Local energies of the spin-(½, 3/2) Heisenberg two-leg ladder

Each cell n ∈ ℤ has spins aₙ and bₙ of lengths ½ and 3/2 (ħ = 1), and

H = Σₙ [aₙ·aₙ₊₁ + bₙ·bₙ₊₁ − 0.5 aₙ·bₙ].

Bound the ground-state energy per cell, e, by Barta's inequality with Jastrow functions.

Bounds are rounded outwards (lower ones down, upper ones and ⟨H⟩ up), but a fraction's decimal after ≈ is rounded to the nearest. Gaps come from the printed bounds.

Turning a₁, b₁, a₃, b₃, … by π about z leaves no positive off-diagonal element. The ground state is then nonnegative, so for any ψ > 0, e is an average of the local energy Hψ/ψ per cell over configurations, and at least its minimum. For spins of length s and z component m, put ψ = φ Π √binomial(2s, s + m). A step from m to m ± 1 then contributes s ∓ m in place of a square root. A pattern lists the sites in the order a₁, b₁, a₂, … and repeats. Single and double arrows are m = ±½ and ±3/2.

For φ = 1 the local energy is 2.125 on ↑⇑, −1.875 on ↑↑, −0.875 on ↑⇑↑↑, −3.875 on ↑⇑↑↓, −6.875 on ↑⇑↑⇓, −4.875 on ↑⇑↓↓ and −7.875 on ↑⇑↓⇓, and a search of all patterns finds nothing lower than −7.875.

For φ = Πₙ u^((bᶻₙ)²), lowering aᶻₙ and raising aᶻₙ₊₁ multiplies φ by 1; lowering bᶻₙ and raising bᶻₙ₊₁, by u^(−2bᶻₙ + 2bᶻₙ₊₁ + 2); lowering aᶻₙ and raising bᶻₙ, by u^(2bᶻₙ + 1) (with the values before the move).

pattern | local energy | at u = 4/3
↑⇑ | 2.125 | 2.1250
↑↑ | 0.375 − 2.25u² | −3.6250
↑↓ | 0.125 − 2u² | −3.4306
↑⇓ | 2.875 − 0.75u⁻² | 2.4531
↑⇑↓⇓ | −3.375 − 4.5u⁻⁴ | −4.7988
↑↑↓↓ | −3.125 − 0.25u² − 0.5u⁴ | −5.1497
↑↓↓↑ | −3.375 − 0.5u⁴ | −4.9552

Each piece of the local energy depends on at most three consecutive spins, so a configuration is a path through overlapping words, and the lowest is a cycle. The table shows a few, including the lowest from a search of them all, the pattern ↑↑↓↓, so e ≥ −3337/648 ≈ −5.1497.

For φ = Πₙ u^(2 aᶻₙbᶻₙ) v^((bᶻₙ)²) w^(2 bᶻₙaᶻₙ₊₁), lowering aᶻₙ and raising aᶻₙ₊₁ multiplies φ by u^(−2bᶻₙ + 2bᶻₙ₊₁) w^(−2bᶻₙ₋₁ + 2bᶻₙ); lowering bᶻₙ and raising bᶻₙ₊₁, by u^(−2aᶻₙ + 2aᶻₙ₊₁) v^(−2bᶻₙ + 2bᶻₙ₊₁ + 2) w^(−2aᶻₙ₊₁ + 2aᶻₙ₊₂); lowering aᶻₙ and raising bᶻₙ, by u^(−2bᶻₙ − 1) v^(2bᶻₙ + 1) w^(−2bᶻₙ₋₁ + 2aᶻₙ₊₁).

pattern | local energy | at u = 11/9, v = 13/10, w = 13/11
↑⇑ | 2.125 | 2.1250
↑↑ | 0.375 − 0.25u⁻²v² − 2v² | −3.2878
↑↓ | 0.625 − 0.5w² − 2v² | −3.4533
↑⇓ | 2.875 − 0.75u²v⁻²w⁴ | 1.5818
↑⇑↓⇓ | −2.875 − 0.5u⁻⁶w⁶ − 4.5u⁻²v⁻⁴w² | −4.7568
↑↑↓↓ | −0.625 − 2.5u⁻²w² − 0.25u⁻²v² − 0.5u²v⁴w⁻² | −4.77264
↑⇓↓⇑ | −2.125 − 4.5u²v⁻⁴w⁻² − 0.75u²v⁻²w⁻⁴ − 0.5u⁶w⁻⁶ | −4.7617
↑↓↓↑↓↓ | −11/24 − (1/12)u⁻²v² − (1/3)(u⁻²v²w² + u²v²w⁻²) − (1/6)(u⁻²v⁴ + v⁴w⁻²) − (5/6)(w² + u²) | −4.7501

With words of five spins, the search finds no cycle below the pattern ↑↑↓↓, so e ≥ −4.7727.

For φ = Πₙ u^(2 aᶻₙaᶻₙ₊₁) v^(2 (aᶻₙbᶻₙ₊₁ + bᶻₙaᶻₙ₊₁)) w^(2 bᶻₙbᶻₙ₊₁), lowering aᶻₙ and raising aᶻₙ₊₁ multiplies φ by u^(−2aᶻₙ₋₁ + 2aᶻₙ₊₂) v^(−2bᶻₙ₋₁ + 2bᶻₙ − 2bᶻₙ₊₁ + 2bᶻₙ₊₂); lowering bᶻₙ and raising bᶻₙ₊₁, by v^(−2aᶻₙ₋₁ + 2aᶻₙ − 2aᶻₙ₊₁ + 2aᶻₙ₊₂) w^(−2bᶻₙ₋₁ + 2bᶻₙ − 2bᶻₙ₊₁ + 2bᶻₙ₊₂ − 2); lowering aᶻₙ and raising bᶻₙ, by u^(−2aᶻₙ₋₁ − 2aᶻₙ₊₁) v^(2aᶻₙ₋₁ − 2bᶻₙ₋₁ + 2aᶻₙ₊₁ − 2bᶻₙ₊₁) w^(2bᶻₙ₋₁ + 2bᶻₙ₊₁).

pattern | local energy | at u = 19/25, v = 24/25, w = 17/20
↑⇑ | 2.125 | 2.1250
↑↑ | 0.375 − 0.25u⁻²w² − 2w⁻² | −2.7059
↑↓ | 0.625 − 0.5u⁻²v⁴w⁻² − 2w⁻² | −3.1608
↑⇓ | 2.875 − 0.75u⁻²v⁸w⁻⁶ | 0.3914
↑⇑↓⇓ | −2.875 − 4.5v⁴w¹⁰ − 0.5u²v¹² | −3.8044
↑⇓↓⇑ | −2.125 − 4.5v⁻⁴w¹⁰ − 0.5u²v⁻¹² − 0.75u²v⁻⁸w⁶ | −3.8659
↑⇑↓⇑↑⇓↓⇓ | −0.25 − 1.125(v⁻⁴w⁻² + v⁴w⁻²) − 0.375u²v⁻² − 0.5u² | −3.92962
↑↑↑↑↓↓↓↓ | −0.375 − 0.25u⁻² − 2.25w⁻² | −3.9220

With words of eight spins, the search finds no cycle below the pattern ↑⇑↓⇑↑⇓↓⇓, so e ≥ −3.9297.

A matrix-product state of bond dimension 32 gives e ≤ −3.504. Each row below optimizes one factor for every product of z components of its type and of even degree. Distances count places in the order above. The factors printed above were simplified, so a row of the same type can do better. A gap is the distance to −3.504 as a fraction of |e| ≈ 3.504.

products | factors | e ≥ | gap | some lowest patterns | ⟨H⟩ in ψ | time
one site | 1 | −4.963 | 42% | ↑⇑↓⇓, ↑↑↓↓ | −2.499 | 0.01 s
pairs, distance ≤ 1 | 3 | −4.764 | 36% | ↑⇑↓⇓, ↑↑↓↓, ↑⇓↓⇑ | −1.865 | 0.01 s
pairs, distance ≤ 2 | 5 | −3.955 | 13% | ↑⇑↓⇓, ↑⇓↓⇑, ↑↑↑↓↓↓↓↑ | −3.341 | 0.05 s
pairs, distance ≤ 3 | 7 | −3.874 | 11% | ↑⇑↓⇓, ↑⇓↓⇑, ↑↑↑↑↓↓↓↓ | −3.372 | 0.4 s
degree ≤ 4, distance ≤ 2 | 13 | −3.851 | 9.9% | ↑⇑↓⇓, ↑↑↓↓, ↑↓↓↑ | −3.300 | 0.3 s
degree ≤ 4, distance ≤ 3 | 25 | −3.801 | 8.5% | ↑⇑↓⇓, ↑↑↓↓, ↑↓↓↑ | −3.339 | 1 s

So local energies and that state give −3.801 ≤ e ≤ −3.504. The lower bound comes from the optimized factors of the row “degree ≤ 4, distance ≤ 3”, by a separate certificate that is not printed. For comparison, locally translation-invariant density matrices on eight spins give e ≥ −3.678 (1 s), a gap of 0.174, which is 1.7 times narrower than the 0.297 of local energies. Altogether, with those density matrices, −3.678 ≤ e ≤ −3.504.